Necessary and sufficient conditions for the well (2 + r)/(1 + r)⁶ to bind

In the continuum in three dimensions, H = −∇² − g v(r) (ħ = 1, mass ½), with v(r) = (2 + r)/(1 + r)⁶. For angular momenta ℓ = 0, 1, 2, 4, 5, 6 and 15, bound the coupling at which the first bound state appears.

Bounds and their coefficients are rounded outwards (lower bounds down, sufficient couplings up). The table of lower bounds and the errors come from the printed numbers.

With t = ln r and λ = ℓ + ½, a sector binds exactly when some w(t), which stands for √r times the radial function, has ∫(w′² + λ²w²) dt < g∫q w² dt, where q = r²v. Hölder's inequality and the sharp Sobolev inequality on the line then require g^p I(p) ≥ C(2λ)^(2p−1), with I(p) = ∫q^p dt and C = p^p Γ(p)²/((p − 1)^(p−1) Γ(2p)) (Glaser–Martin–Grosse–Thirring). p = 1 is Bargmann's condition. Below, y = 1 + r.

I(1) = ∫₁^∞ [1/y⁴ − 1/y⁶] dy = 1/3 − 1/5 = 2/15 ≈ 0.133333, so g ≥ 15λ
I(5/4) = ∫ r^(3/2) (2 + r)^(5/4)/(1 + r)^(15/2) dr ≈ 0.0573513, so g ≥ 25.382λ^(6/5)
I(3/2) = ∫ r²(2 + r)^(3/2)/(1 + r)⁹ dr ≈ 0.0252653, so g ≥ 29.659λ^(4/3)
I(2) = ∫₁^∞ [1/y⁷ − 1/y⁸ − 2/y⁹ + 2/y¹⁰ + 1/y¹¹ − 1/y¹²] dy = 1/6 − 1/7 − 1/4 + 2/9 + 1/10 − 1/11 = 71/13860 ≈ 0.00512266, so g ≥ 32.266λ^(3/2)
I(3) = ∫₁^∞ [1/y¹⁰ − 2/y¹¹ − 2/y¹² + 6/y¹³ − 6/y¹⁵ + 2/y¹⁶ + 2/y¹⁷ − 1/y¹⁸] dy = 1/9 − 1/5 − 2/11 + 1/2 − 3/7 + 2/15 + 1/8 − 1/17 = 109/471240 ≈ 0.000231305, so g ≥ 31.456λ^(5/3)
I(4) = ∫₁^∞ [1/y¹³ − 3/y¹⁴ − 1/y¹⁵ + 11/y¹⁶ − 6/y¹⁷ − 14/y¹⁸ + 14/y¹⁹ + 6/y²⁰ − 11/y²¹ + 1/y²² + 3/y²³ − 1/y²⁴] dy = 1/12 − 3/13 − 1/14 + 11/15 − 3/8 − 14/17 + 7/9 + 6/19 − 11/20 + 1/21 + 3/22 − 1/23 = 29789/2677114440 ≈ 0.0000111273, so g ≥ 29.709λ^(7/4)
I(6) ≈ 2.81603×10⁻⁸, so g ≥ 27.049λ^(11/6)
p → ∞ is Hardy's bound. q peaks at r ≈ 0.591, where dq/dr = −r(−4 + 5r + 3r²)/(1 + r)⁷ vanishes, and q ≤ 0.055799 gives g ≥ 17.921λ².

The resulting lower bounds on g are:
ℓ | p = 1 | 5/4 | 3/2 | 2 | 3 | 4 | 6 | ∞
0 | 7.50 | 11.04 | 11.770 | 11.40 | 9.90 | 8.83 | 7.59 | 4.48
1 | 22.5 | 41.2 | 50.9 | 59.2 | 61.828 | 60.4 | 56.8 | 40.3
2 | 37.5 | 76.2 | 100 | 127 | 144.8 | 147.66 | 145.1 | 112
4 | 67.5 | 154 | 220 | 308 | 385 | 413 | 426.29 | 362
5 | 82.5 | 196 | 287 | 416 | 539 | 586 | 615.8 | 542
6 | 97.5 | 239 | 359 | 534 | 712 | 786 | 836 | 757
15 | 232 | 680 | 1146 | 1968 | 3031 | 3597 | 4115 | 4305

As v never rises, the s wave also needs √g ∫√v dr ≥ π/2 (Calogero–Cohn), and ∫√v dr ≈ 0.840317 gives g ≥ 3.4. Martin's s-wave condition is g² ∫v dr ∫r²v dr ≥ 1. Here ∫v dr = 1/4 + 1/5 = 9/20 = 0.45 and ∫r²v dr = 1/2 − 1/3 − 1/4 + 1/5 = 7/60 ≈ 0.116667, so g ≥ 4.3.

Any trial w gives a sufficient coupling, the left side's integral over the right's. Calogero's has a kink at r = R, and the Sobolev optimizers are smooth.
ℓ = 0: √min(r/R, R/r) with R = 0.57 gives 1/0.070728, or 14.2. √sech(ln(r/0.56)) gives (3π/8)/0.0995413, or 11.836.
ℓ = 1: min(r/R, R/r)^(3/2) with R = 0.58 gives 3/0.033514, or 89.6. sech²(3 ln(r/0.57)/4) gives (24/5)/0.0774769, or 61.954.
ℓ = 2: min(r/R, R/r)^(5/2) with R = 0.59 gives 5/0.021368, or 234. sech³(5 ln(r/0.58)/6) gives (64/7)/0.0618930, or 147.721.
ℓ = 4: min(r/R, R/r)^(9/2) with R = 0.59 gives 9/0.012221, or 737. sech⁵(9 ln(r/0.58)/10) gives (1536/77)/0.0467084, or 427.08.
ℓ = 5: min(r/R, R/r)^(11/2) with R = 0.59 gives 11/0.010046, or 1095. sech⁸(11 ln(r/0.58)/16) gives (32768/1105)/0.0477776, or 620.68.
ℓ = 6: min(r/R, R/r)^(13/2) with R = 0.58 gives 13/0.0085221, or 1526. sech⁸(13 ln(r/0.59)/16) gives (32768/935)/0.0412725, or 849.137.
ℓ = 15: min(r/R, R/r)^(31/2) with R = 0.63 gives 31/0.0035861, or 8645. sech⁸(31 ln(r/0.59)/16) gives (1015808/12155)/0.0181359, or 4609.

A validated node count gives the true thresholds, and relative errors are measured from the middle of its interval. The table has them for the better upper bound and for the best finite p above. Its last columns share out the latter's loss, unless that is negligible, between the two inequalities, in the true state (uncertified).
ℓ | between | upper bound's error | p | its error | Hölder's share | Sobolev's
0 | 11.8113 and 11.8114 | 0.21% | 3/2 | 0.35% | 63% | 37%
1 | 61.9072 and 61.9073 | 0.076% | 3 | 0.13% | 65% | 35%
2 | 147.7028 and 147.7029 | 0.012% | 4 | 0.029% | 69% | 31%
4 | 426.723 and 426.724 | 0.084% | 6 | 0.10% | 54% | 46%
5 | 619.981 and 619.982 | 0.11% | 6 | 0.67% | 53% | 47%
6 | 849.0774 and 849.0775 | 0.0070% | 6 | 1.5% | 53% | 47%
15 | 4523.8 and 4523.9 | 1.9% | 6 | 9.0% | 53% | 47%